Bounds on the spin states of a dimer of σ-bonded four-orbital ions with 11 electrons

The cluster has eight orbitals and 11 electrons, with model parameters in eV:
- ion A: orbitals σ, a, b and c at ε = 0; U = 2.5, J = 0.5
- ion B: orbitals σ, a, b and c at ε = −1; U = 2.5, J = 0.5
Each atom has Σ εᵢnᵢ + U Σ nᵢ↑nᵢ↓, plus Kanamori's (U − 5J/2)nᵢnⱼ − 2J Sᵢ·Sⱼ + J(c†ᵢ↑c†ᵢ↓cⱼ↓cⱼ↑ + h.c.) for each pair of its orbitals. The hopping −t Σσ (c†ᵢσ cⱼσ + h.c.) has t = 1 for A(σ)–B(σ).

E(S) is this finite model's lowest energy with total spin S, measured from 28 eV, the rounded minimum without hopping. Which spin is lowest, and how much of the Hilbert space does a proof need?

Bounds are rounded outwards (lower ones down, upper ones up, after a tiny safety margin that can shift even round values). Differences and percentages come from the printed numbers, and those marked ≤ are rounded up.

Write n(s) for an atom with n electrons and spin s. The atomic multiplets used below are
- A: 4(1) at 8 and 9; 4(0) at 9 and 10; 5(3/2) at 13; 5(1/2) at 14.5; 6(1) at 21; 6(0) at 22
- B: 5(3/2) at 8; 5(1/2) at 9.5 and 11; 6(1) at 15; 6(0) at 16; 7(1/2) at 23

Sort the states of spin S into classes by the multiplet on each atom. If a state's parts have lengths xₖ, then ⟨H⟩ ≥ Σ fₖxₖ² − 2Σ τₖₗxₖxₗ, where fₖ is class k's atomic energy and τₖₗ, for l < k, is the norm of the hopping between two classes. So this comparison matrix's lowest eigenvalue bounds E(S) from below. H also conserves the parity of the electron count in each of {A(σ), B(σ)}, A(a), A(b), A(c), B(a), B(b) and B(c), so each parity sector can have its own matrix, and E(S) is at least the least of their bounds. Numerically a lowest state lies in (even, odd, odd, even, odd, even, even) for S = 1/2, (even, odd, odd, even, even, even, odd) for S = 3/2 and (odd, even, odd, odd, odd, even, odd) for S = 5/2. There the matrix has 11 classes for S = 1/2, seven classes for S = 3/2 and two classes for S = 5/2.

class | A B | f | τ to earlier rows, S = 1/2 | τ to earlier rows, S = 3/2 | τ to earlier rows, S = 5/2 | x² at the bound, S = 1/2 | true weight
1 | 5(3/2) 6(1) | 0 | – | – | – | 0.750 | 0.791
2 | 5(3/2) 6(0) | 1 | no such state | – | no such state | – | –
3 | 6(1) 5(3/2) | 1 | no such state | no such state | 1.00 to 1 | – | –
4 | 5(1/2) 6(1) | 1.5 | – | – | no such state | 0.031 | 0.011
5 | 5(1/2) 6(0) | 2.5 | – | no such state | no such state | 0.025 | 0.017
6 | 6(1) 5(1/2) | 2.5 | 0.943 to 1, 0.333 to 4, 0.577 to 5 | 0.745 to 1, 0.577 to 2, 0.667 to 4 | no such state | 0.086 | 0.084
7 | 4(1) 7(1/2) | 3 | 0.816 to 1, 0.289 to 4, 0.500 to 5 | 0.645 to 1, 0.500 to 2, 0.577 to 4 | no such state | 0.049 | 0.047
8 | 6(0) 5(1/2) | 3.5 | 1.00 to 4, 0.577 to 5 | no such state | no such state | 0.004 | <10⁻⁵
9 | 4(0) 7(1/2) | 4 | 0.866 to 4, 0.500 to 5 | no such state | no such state | 0.002 | <10⁻⁵
10 | 4(1) 7(1/2) | 4 | 0.816 to 1, 0.289 to 4, 0.500 to 5 | 0.645 to 1, 0.500 to 2, 0.577 to 4 | no such state | 0.030 | 0.030
11 | 6(1) 5(1/2) | 4 | 0.667 to 1, 0.236 to 4, 0.408 to 5 | 0.527 to 1, 0.408 to 2, 0.471 to 4 | no such state | 0.020 | 0.020
12 | 4(0) 7(1/2) | 5 | 0.866 to 4, 0.500 to 5 | no such state | no such state | 0.002 | <10⁻⁵
13 | 6(0) 5(1/2) | 5 | 0.707 to 4, 0.408 to 5 | no such state | no such state | 0.001 | <10⁻⁵

With their entries unrounded, the matrices' lowest eigenvalues are at least −0.8001, −0.6503 and −0.6181. Next, keep all states below a cut in f. Alone they give an upper bound. Keeping their coupling to the rest, whose own block is replaced by floors from its comparison matrix, gives a lower bound. For S = 1/2 the cuts keep 24, 384 and 816 of 1008 states. The last row is a verified diagonalization, and the others took 5.8 s in all.

method | E(1/2) | E(3/2) | E(5/2)
classes by charge alone | ≥ −1.412 | ≥ −1.680 | ≥ −1.036
classes by multiplet | ≥ −1.568 | ≥ −1.686 | ≥ −1.036
classes by multiplet and parity | ≥ −0.801 | ≥ −0.670 | ≥ −0.619
cut at 1 eV | [−0.801, 0.001] | [−0.670, 0.001] | [−0.619, 0.001]
cut at 3 eV | [−0.771, −0.397] | [−0.651, −0.499] | [−0.619, −0.618]
cut at 6 eV | [−0.771, −0.770] | [−0.651, −0.650] | [−0.619, −0.618]
all states | [−0.7707, −0.7706] | [−0.6503, −0.6502] | [−0.6181, −0.6180]

For S = 1/2 the multiplet bound in the sector shown misses the last row's upper end by 0.0295 eV, or 3.8% of |E(1/2)|, which measures the gain from hopping. Making the true state's couplings between classes all negative changes nothing, so the slack comes from its parts not attaining the norms and floors. Finer classes needn't help: for S = 1/2 and 3/2, splitting the charge classes by multiplet lowers the bound. The ground state is a doublet, and the quartet is 120.3 to 120.5 meV higher. Given its upper bound, the rows down to classes by multiplet and parity already exclude the other spins shown. Successive intervals from S = 1/2 are in the ratio 1 : 0.27, where a Heisenberg coupling gives 1 : 5/3 and pure double exchange gives equal ones.

With every hopping scaled, the bound by multiplet and parity and a numerical eigenvector give these brackets.

factor | E(1/2) | E(3/2) | E(5/2) | width/|E(1/2)|
0.25 | [−0.05320, −0.05317] | [−0.0419, −0.0405] | [−0.05902, −0.05901] | ≤0.06%
0.5 | [−0.20973, −0.20881] | [−0.170, −0.151] | [−0.20711, −0.20710] | 0.44%
1.5 | [−1.678, −1.540] | [−1.42575, −1.42574] | [−1.08114, −1.08113] | 9.0%
2 | [−2.720, −2.409] | [−2.31410, −2.31409] | [−1.56156, −1.56155] | 13%